A one-dimensional cluster A₂B₂ with contact forces

The real line holds two bosons A of mass 3 and two bosons B of mass 2. H = Σpᵢ²/2mᵢ + Σgᵢⱼδ(xᵢ − xⱼ) over six pairs (ħ = 1), where g(AA) = −1, g(AB) = −4 and g(BB) = −1. Is A₂B₂ stable, and where is the bottom E of its spectrum?

Decimal bounds, including those on the margin of stability, are rounded outwards (lower ones down, upper ones up). Percentages come from the printed bounds.

A pair of reduced mass μ has the cusp exp(−κ|x|), with κ = −μg: κ(AA) = 1 × 3/2 = 3/2, κ(AB) = 4 × 6/5 = 24/5 and κ(BB) = 1 × 1 = 1. So A₂ is bound at −½ × 3/2 × 1 = −3/4, AB is bound at −½ × 24/5 × 4 = −48/5 and B₂ is bound at −½ × 1 × 1 = −1/2.

Hall–Post: the internal kinetic energy is the sum of the pairs' relative ones with weights (mᵢ + mⱼ)/10, and each weight divides that pair's energy. That gives E ≥ −(3/4)/(3/5) − 4 × (48/5)/(1/2) − (1/2)/(2/5) = −793/10 = −79.3000.

Barta: E is at least the least Hψ/ψ of any positive ψ. The product ψ of the six cusps cancels every δ, and decays in each gap at the rate a = Σκ of the pairs spanning it. With vᵢ = −∂ᵢ ln ψ/mᵢ, the four orderings up to reflection have
ordering | a | v | Hψ/ψ = −Σ½mv² | probability
AABB | 111/10, 96/5, 53/5 | −37/10, −27/10, 43/10, 53/10 | −4107/200 − 2187/200 − 1849/100 − 2809/100 = −1561/20 | 0.2395
ABAB | 111/10, 121/10, 53/5 | −37/10, −1/2, 1/2, 53/10 | −4107/200 − 1/4 − 3/8 − 2809/100 = −197/4 | 0.3800
ABBA | 111/10, 121/10, 111/10 | −37/10, −1/2, 1/2, 37/10 | −4107/200 − 1/4 − 1/4 − 4107/200 = −4157/100 | 0.1815
BAAB | 53/5, 121/10, 53/5 | −53/10, −1/2, 1/2, 53/10 | −2809/100 − 3/8 − 3/8 − 2809/100 = −5693/100 | 0.1990
The least value, in AABB, proves E ≥ −1561/20 = −78.0500. The probabilities go as 1/Πa, halved for ABBA and BAAB with no separate mirror image, and averaging with their unrounded values gives E ≤ −56.2823.

The v need not be a gradient. Squaring ∂ᵢ + mᵢvᵢ proves E ≥ −max Σ½mv² whenever the separation speeds of two neighbours, before and after their exchange, add up to at least −2g: 2 for AA, 8 for AB and 2 for BB. The optimum rounds to this, with v reversed and negated in mirror images.
ordering | v | Σ½mv²
AABB | −3.24, −2.24, 3.6, 4.6 | 57.3928
ABAB | −4.14, −0.96, 1.2, 5.35 | 57.4135
ABBA | −4.35, −0.5, 0.5, 4.35 | 57.2675
BAAB | −5.32, −0.5, 0.5, 5.32 | 57.3548
In ABAB, for instance, AB has 3.18 + 4.82 = 8 with BAAB, BA has 2.16 + 5.84 = 8 with AABB and AB has 4.15 + 3.85 = 8 with ABBA. Hence E ≥ −57.4135.

For an upper bound, let the rate in a gap depend freely on the two groups that it separates: a = 11.7 for A–AB₂, 10.4 for B–A₂B, 18 for A₂–B₂ and 13 for AB–AB.
ordering | probability, rounded to sum to 1 | v | Σ½mv² | contacts Σga
AABB | 0.2646 | −3.9, −2.1, 3.8, 5.2 | 70.91 | −11.7 − 72 − 10.4 = −94.1
ABAB | 0.3664 | −3.9, −0.65, 13/15, 5.2 | 51.40 | −46.8 − 52 − 41.6 = −140.4
ABBA | 0.1629 | −3.9, −0.65, 0.65, 3.9 | 46.48 | −46.8 − 13 − 46.8 = −106.6
BAAB | 0.2061 | −5.2, −13/15, 13/15, 5.2 | 56.33 | −41.6 − 13 − 41.6 = −96.2
The unrounded entries give E ≤ −56.7540, and sums of 3, 8 and 24 such functions, with identical particles told apart and then symmetrized, give −56.8596, −56.9740 and −57.0043 (0.73 s).

Against E ≤ −57.0043, relative gaps are 39% for Hall–Post, 37% for Barta and 0.65% for the unrounded v, whose bound is −57.3744 (6 ms). Uncertified, the optimum's multipliers (and the trial state) give probability 0.349 (0.367) to ABAB, 0.304 (0.282) to AABB and 0.203 (0.200) to BAAB, the trial state's three likeliest orderings, while ⟨δ⟩ is 5.43 (5.65) for AA, 6.53 (6.47) for AB and 4.81 (4.86) for BB.

The same bound on the fragments gives thresholds of at least −24.5847 for B + A₂B, at least −22.9221 for A + AB₂, −96/5 for AB + AB and −5/4 for A₂ + B₂. So A₂B₂ is stable, by at least 32.4196, or about 57% of |E|.